An off-centre donor in a parabolic well

The confinement has ω_z = 2. In effective atomic units and without spin, H = ½p² + 2(z − 0.5)² − 1/r. Enclose E, the lowest level with L_z = m = 1, in the 3D continuum.

Bounds, including intermediate ones, are rounded outwards (lower ones down, upper ones up). Gaps and percentages come from the printed numbers.

Expanded, H = H₀ − 1/r with H₀ = ½p² + 2z² − 2z + 0.5. Its spectrum in the sector starts at E₀ = 0.5·2 = 1.

Dropping the harmonic terms leaves the Coulomb level n = 2, so E ≥ −1/8. Giving 0.215p² to the attraction puts its level n = 2 at −0.125/0.43. Then H₀ − 0.215p² starts at 1·√0.57 ≥ 0.7549. Together, E ≥ 0.4642. From above, the trial function r e^(−λr) with nℓ = 2p has ⟨H⟩ = 0.5λ² − 0.5λ + 0.5 + 3/λ², and λ = 1.7 gives E ≤ 2.1331.

To prove E ≥ ε, show that H − ε has no negative eigenvalue. For a share t of the kinetic energy, write H − ε = [t(p² + λ²)/2 − 1/r] + W. The bracket is diagonal in the Sturmians, which are Coulomb functions with the common exponent λ and ⟨1/r⟩ = 1. Its entries are tλn − 1, with n = radial nodes + ℓ + 1, so only the first few are negative. If W ≥ 0, then W ≥ WP(PWP)⁻¹PW for any projector P (Aronszajn), and with P on a few Sturmians that leaves a finite matrix. For one function φ, with w = ⟨s, Wφ⟩ on each Sturmian s, the determinant changes sign, so that one negative eigenvalue is lifted, if ⟨φ, Wφ⟩ + Σw²/(tλn − 1) < 0. Sturmians left out of a table have w = 0.

Take t = 0.39, λ = 1.2 and ε = 0.5. Then H₀ − 0.195p² starts at 1·√0.61 ≥ 0.78102. That is at least ε + tλ²/2 = 0.7808, so W ≥ 0. For the single Sturmian φ with nℓ = 2p,
  Wφ = [1.464/r − 0.72 + 2z² − 2z]φ.
The table has each operator's element between s and φ at λ = 1. By scaling, w is their sum with the weights −0.72/1.2 = −0.6, 2/1.2³ ≈ 1.1574 and −2/1.2² ≈ −1.3889, plus 1.464 for s = φ.
s (nℓ) | overlap | z² | z | w | tλn − 1 | w²/(tλn − 1)
2p | 2 | 3 | 0 | 3.736 | −0.064 | −218.1
3p | −1 | −9/2 | 0 | −4.608 | 0.404 | 52.56
3d | 0 | 0 | 3 | −4.167 | 0.404 | 42.98
4p | 0 | 9√10/10 | 0 | 3.294 | 0.872 | 12.44
4d | 0 | 0 | −√6/2 | 1.701 | 0.872 | 3.318
4f | 0 | 8√15/5 | 0 | 7.172 | 0.872 | 58.99
5p | 0 | −3√5/10 | 0 | −0.7764 | 1.34 | 0.4498
5f | 0 | −2√30/5 | 0 | −2.536 | 1.34 | 4.799
The last column and ⟨φ, Wφ⟩ = 3.736 add up to −39 < 0. That lifts the bracket's only negative entry, so E ≥ 0.5.

Now P takes all Sturmians with n ≤ N. The upper bound is Rayleigh–Ritz's in the same shells, with its own λ, and both are checked in interval arithmetic.
N | functions | λ | t | lower | upper | gap/binding | seconds, given λ
2 | 1 | 1.2 | 0.39 | 0.50 | 2.2 | 8.8 | 0.01
3 | 3 | 1.7 | 0.22 | 0.56 | 1.43 | 4.5 | 0.01
4 | 6 | 1.8 | 0.18 | 0.61 | 1.27 | 3.4 | 0.01
6 | 15 | 2 | 0.13 | 0.66 | 1.01 | 1.8 | 0.01
8 | 28 | 2.5 | 0.081 | 0.69 | 0.91 | 1.1 | 0.01
11 | 55 | 3 | 0.051 | 0.739 | 0.841 | 0.53 | 0.02
15 | 105 | 3 | 0.046 | 0.769 | 0.818 | 0.25 | 0.03
21 | 210 | 4 | 0.024 | 0.791 | 0.8085 | 0.090 | 0.07
29 | 406 | 4 | 0.023 | 0.8034 | 0.80643 | 0.016 | 0.3
37 | 666 | 4 | 0.0228 | 0.80562 | 0.80614 | 0.0027 | 2
The binding energy obeys 0.19386 ≤ E₀ − E ≤ 0.19438, and relative gaps use its lower end. The earlier lower bounds fall short of the best upper one by 480% (free atom), 176% (shared kinetic energy) and 158% (one-function projection).

Keeping only the lowest angular momenta, at N = 21 and the same λ, with t searched afresh:
max ℓ | its weight in ψ at N = 37 (uncertified) | lower | upper
1 | 0.5497 | 0.27 | 2.0
2 | 0.0684 | 0.45 | 1.35
3 | 0.1678 | 0.53 | 1.23
4 | 0.0550 | 0.62 | 1.03
5 | 0.0576 | 0.61 | 1.00

The best Ritz function's moments (uncertified), with the first trial's in brackets, are ⟨1/r⟩ ≈ 0.357 (0.850), ⟨x² + y²⟩ ≈ 14.4 (2.08), ⟨z²⟩ ≈ 0.489 (0.519) and ⟨z⟩ ≈ 0.491 (0).

Other levels, bounded the same way:
sector | level | lower | upper | level − E ≥ | ≤
m = 0 | 1 | 0.27879 | 0.27880 | −0.52735 | −0.52682

Varying the offset, which leaves E₀ the same:
offset | binding at least | at most
0.05 | 0.2035 | 0.2062
0.3 | 0.1997 | 0.2022
0.5 | 0.19386 | 0.19438
0.65 | 0.1877 | 0.1920